Borromean windows of AABC and its parts, in two-Yukawa wells

Particles move in the three-dimensional continuum at zero total momentum, with H = Σkᵢpᵢ² + gΣxᵢⱼ v(rᵢⱼ), p = −i∇ and v(r) = 2.5 exp(−2r)/r − exp(−r)/r. Here k = ħ²/2m is 1/5 for A, 1/5 for B and 1 for C, and x is 0 for AA, 1 for AB, 2.5 for AC and 0 for BC. Like particles are bosons. For AAB, AAC, ABC and AABC, numbered as written, bound the critical g above which H has negative spectrum. Which can be bound while none of their parts is?

Bounds are rounded outwards (lower ones down, upper ones up), which can only narrow a proved window. The table's ratios come from the printed bounds, and are also rounded outwards.

Counting nodes at zero energy shows that p² + gv first binds at g₀ ∈ [7.5426, 7.5427]. So a pair binds at g₀(kᵢ + kⱼ)/x, which is in [3.017, 3.018] for AB and [3.620, 3.621] for AC.
If the kinetic energy T is at least Σaᵢⱼpᵢⱼ², with each pᵢⱼ conjugate to rᵢⱼ, then H ≥ 0 for g ≤ g₀ min(a/x). The naive shares (kᵢ + kⱼ)/(number of bodies − 1) drop each pair's overall motion, and Hall and Post's (kᵢ + kⱼ)(mᵢ + mⱼ)/Σm do not. Better still, take a simplex with squared edges Dᵢⱼ, put (Dⱼₗ − Dᵢₗ)/2Dᵢⱼ of each spectator's pₗ into pᵢⱼ, match T whenever pᵢ = −pⱼ and the rest vanish, and tune D until a is nearly proportional to x. Shares and their equations are exact rationals, used unrounded, and decimals of a/x are rounded down. In the other direction, a trial state has negative energy above g = ⟨T⟩/⟨−Σxv⟩.

AAB. For AB, the naive a/x = 1/5 gives 1.508, and Hall and Post's 4/15 gives 2.011. Edges D₁₂ = 38 and D₁₃ = 26 give p₁₂ = (p₁ − p₂)/2 and p₁₃ = (p₁ − p₃)/2 − (3/13)p₂. Matching needs
a₁₂ + (361/338) a₁₃ = 2/5
(1/4) a₁₂ + (725/676) a₁₃ = 2/5
so T = (4/1815) p₁₂² + (676/1815) (p₁₃² + p₂₃²). Now a/x ≥ 0.3724, and nothing binds up to 2.808.

AAC. For AC, the naive a/x = 6/25 gives 1.810, and Hall and Post's 0.2618 gives 1.974. Edges D₁₂ = 24 and D₁₃ = 26 give p₁₂ = (p₁ − p₂)/2 and p₁₃ = (p₁ − p₃)/2 + (1/26)p₂. Matching needs
a₁₂ + 0.4260 a₁₃ ≈ 0.4
(1/4) a₁₂ + 1.2899 a₁₃ ≈ 1.2
so T = 0.004 p₁₂² + 0.9295 (p₁₃² + p₂₃²). Now a/x ≥ 0.3718, and nothing binds up to 2.804.

ABC. For AB and AC, the naive a/x = (1/5, 6/25) gives 1.508, and Hall and Post's (4/11, 0.2618) gives 1.974. Better, C's motion relative to AB has the kinetic coefficient 11/10, which its own pairs can share, and that holds them unbound up to g₀ × (11/10)/2.5 ≥ 3.318. So AB's bound, 3.017, applies to ABC too.

AABC. For AB and AC, the naive a/x = (2/15, 4/25) gives 1.005, and Hall and Post's (1/4, 0.1800) gives 1.357. Edges D₁₂ = 68, D₁₃ = 55, D₁₄ = 106 and D₃₄ = 117 give p₁₂ = (p₁ − p₂)/2, p₁₃ = (p₁ − p₃)/2 − (13/110)p₂ + (1/10)p₄, p₁₄ = (p₁ − p₄)/2 + (19/106)p₂ + (31/106)p₃ and p₃₄ = (p₃ − p₄)/2 + (17/78)(p₁ + p₂). Matching needs
a₁₂ + 0.7643 a₁₃ + 0.2058 a₁₄ ≈ 0.4
(1/4) a₁₂ + 1.1458 a₁₃ + 0.0559 a₁₄ + 0.0796 a₃₄ ≈ 0.4
(1/4) a₁₂ + 0.2076 a₁₃ + 1.4614 a₁₄ + 0.5155 a₃₄ ≈ 1.2
(18/25) a₁₃ + 1.2560 a₁₄ + a₃₄ ≈ 1.2
so T ≈ 0.003115 p₁₂² + 0.3104 (p₁₃² + p₂₃²) + 0.7757 (p₁₄² + p₂₄²) + 0.002186 p₃₄². Now a/x ≥ (0.3104, 0.3102), and nothing binds up to 2.339.

Sums of correlated Gaussians (their number and time in brackets) give upper bounds. A cluster also has negative spectrum once any part of it does, which gives the better upper bound 3.018 for ABC (from AB). The last column is the critical g relative to the g at which one of the cluster's pairs first binds, so it is at most 1.
cluster | critical g ≥ | ≤, small basis | ≤, large basis | ratio
AAB | 2.808 | 3.074 (8, 0.2 s) | 2.999 (32, 1.8 s) | [0.930, 0.995]
AAC | 2.804 | 3.325 (8, 0.2 s) | 3.291 (32, 1.8 s) | [0.774, 0.910]
ABC | 3.017 | 3.079 (8, 0.2 s) | 3.045 (32, 0.9 s) | [0.999, 1.000]
AABC | 2.339 | 2.942 (10, 0.4 s) | 2.883 (48, 9.0 s) | [0.775, 0.956]
AAB is bound with no bound part for 2.999 < g ≤ 3.017. AAC is bound with no bound part for 3.291 < g ≤ 3.620. ABC has exactly the critical g of AB, and so no window. AABC has negative spectrum before any pair does, but AAC is only excluded up to 2.804, so which of them binds first is undecided.